Low levels of an ion with a frozen exponential core, bounded by tangent power laws

In the continuum in three dimensions, H = −½∇² + V(r) in atomic units, with V(r) = −3/r − 2(1/r + 6)e^(−12r). A level (n,ℓ) has n radial nodes and angular momentum ℓ. Bound (0,0), (0,1), (0,2), (2,0), (1,2), (2,1) and (3,0), with errors relative to each level's binding energy.

Bounds are rounded outwards (lower ones down, upper ones up). Errors and gaps come from the printed numbers.

Here V′ = 3/r² + (2/r² + 24/r + 144)e^(−12r) is positive, and V″ = −6/r³ − 4(1 + 12r + 72r² + 432r³)e^(−12r)/r³. If V is a convex function of h(r), each tangent c + a h lies below V and bounds every level from below, by min–max. Concavity gives upper bounds. Any contact radius t is valid. The tables round the best t, and give the tangent's a and c, the level in the potential a h, and the bound that results. Errors are measured from the middle of the node count's intervals, in the last table.

For h = −1/r, rV″ + 2V′ = −1728r e^(−12r) is negative, so V is concave in h. Then a = 3 + (2 + 24t + 144t²)e^(−12t) and c = (12 + 144t)e^(−12t). The Coulomb levels give E ≤ c − 0.5a²/N², with N = n + ℓ + 1. This is best where t³V′ = 3t + 2t(1 + 12t + 72t²)e^(−12t) equals N².
level | N | t | a | c | level of a h | upper | error
(0,0) | 1 | 0.27 | 3.7432 | 1.993 | −7.006 | −5.01 | 18%
(0,1) | 2 | 1.33 | 3.000034 | 0.00002 | −1.12503 | −1.1250 | 0.59%
(0,2) | 3 | 3 | 3.000000 | 1×10⁻¹³ | −0.5000000 | −0.499999 | 0.0043%
(2,0) | 3 | 3 | 3.000 | 1×10⁻¹³ | −0.5000 | −0.499 | 8.3%
(1,2) | 4 | 5.3 | 3.000000 | 2×10⁻²⁵ | −0.2812500 | −0.281249 | 0.0046%
(2,1) | 4 | 5.3 | 3.00000 | 2×10⁻²⁵ | −0.281250 | −0.28124 | 0.35%
(3,0) | 4 | 5.3 | 3.000 | 2×10⁻²⁵ | −0.2813 | −0.281 | 6.1%

For h = −1/r^(3/2), rV″ + 5V′/2 = 1.5/r² + (1/r² + 12/r + 72 − 1728r)e^(−12r) is positive, so V is convex in h. Then a = 2√t + 4√t (1 + 12t + 72t²)e^(−12t)/3 and c = (−2/(3t) + 4 + 96t)e^(−12t) − 1/t. By scaling, E ≥ c + 0.5ε(2a)⁴, where ε is a node-count bound for −∇² − 1/r^(3/2).
level | ε | t | a | c | level of a h | lower | error
(0,0) | −0.29863 | 0.161 | 1.17436 | −3.993 | −4.544 | −8.54 | 40%
(0,1) | −0.0026538 | 1.14 | 2.136 | −0.877 | −0.442 | −1.32 | 17%
(0,2) | −0.00019705 | 2.7 | 3.2863 | −0.3704 | −0.1839 | −0.555 | 11%
(2,0) | −0.0014003 | 1.41 | 2.375 | −0.7092 | −0.3564 | −1.066 | 96%
(1,2) | −0.000055882 | 4.1 | 4.0497 | −0.2439 | −0.1202 | −0.365 | 30%
(2,1) | −0.00011355 | 3.3 | 3.6332 | −0.3030 | −0.1583 | −0.462 | 64%
(3,0) | −0.00030303 | 2.3 | 3.0332 | −0.4348 | −0.2052 | −0.640 | 114%

From below, V ≥ −5/r gives E ≥ −12.5/N²: −12.50 for (0,0), −3.13 for (0,1), −1.389 for (0,2), −1.389 for (2,0), −0.782 for (1,2), −0.782 for (2,1) and −0.782 for (3,0).

A validated node count gives the true levels. They are shown with the gap between the best bounds above, the uncertified mean radius, and the local power 1 + rV″/V′ there:
level | E between | envelope gap | ⟨r⟩ | power
(0,0) | −6.089 and −6.088 | 58% | 0.384 | −1.29
(0,1) | −1.13165 and −1.13164 | 17% | 1.65 | −1.00
(0,2) | −0.5000205 and −0.5000203 | 11% | 3.50 | −1.00
(2,0) | −0.5440 and −0.5439 | 104% | 4.14 | −1.00
(1,2) | −0.2812621 and −0.2812620 | 30% | 7.00 | −1.00
(2,1) | −0.282242 and −0.282241 | 64% | 7.64 | −1.00
(3,0) | −0.2994 and −0.2993 | 120% | 7.52 | −1.00

Of the six steps between these levels in order of energy, the envelopes prove (0,0) < (0,1) and (0,1) < (2,0). Concavity in −1/r itself (Baumgartner–Grosse–Martin) puts (2,1) below (1,2) and (3,0) below (2,1), in fact by 0.00098 and 0.017.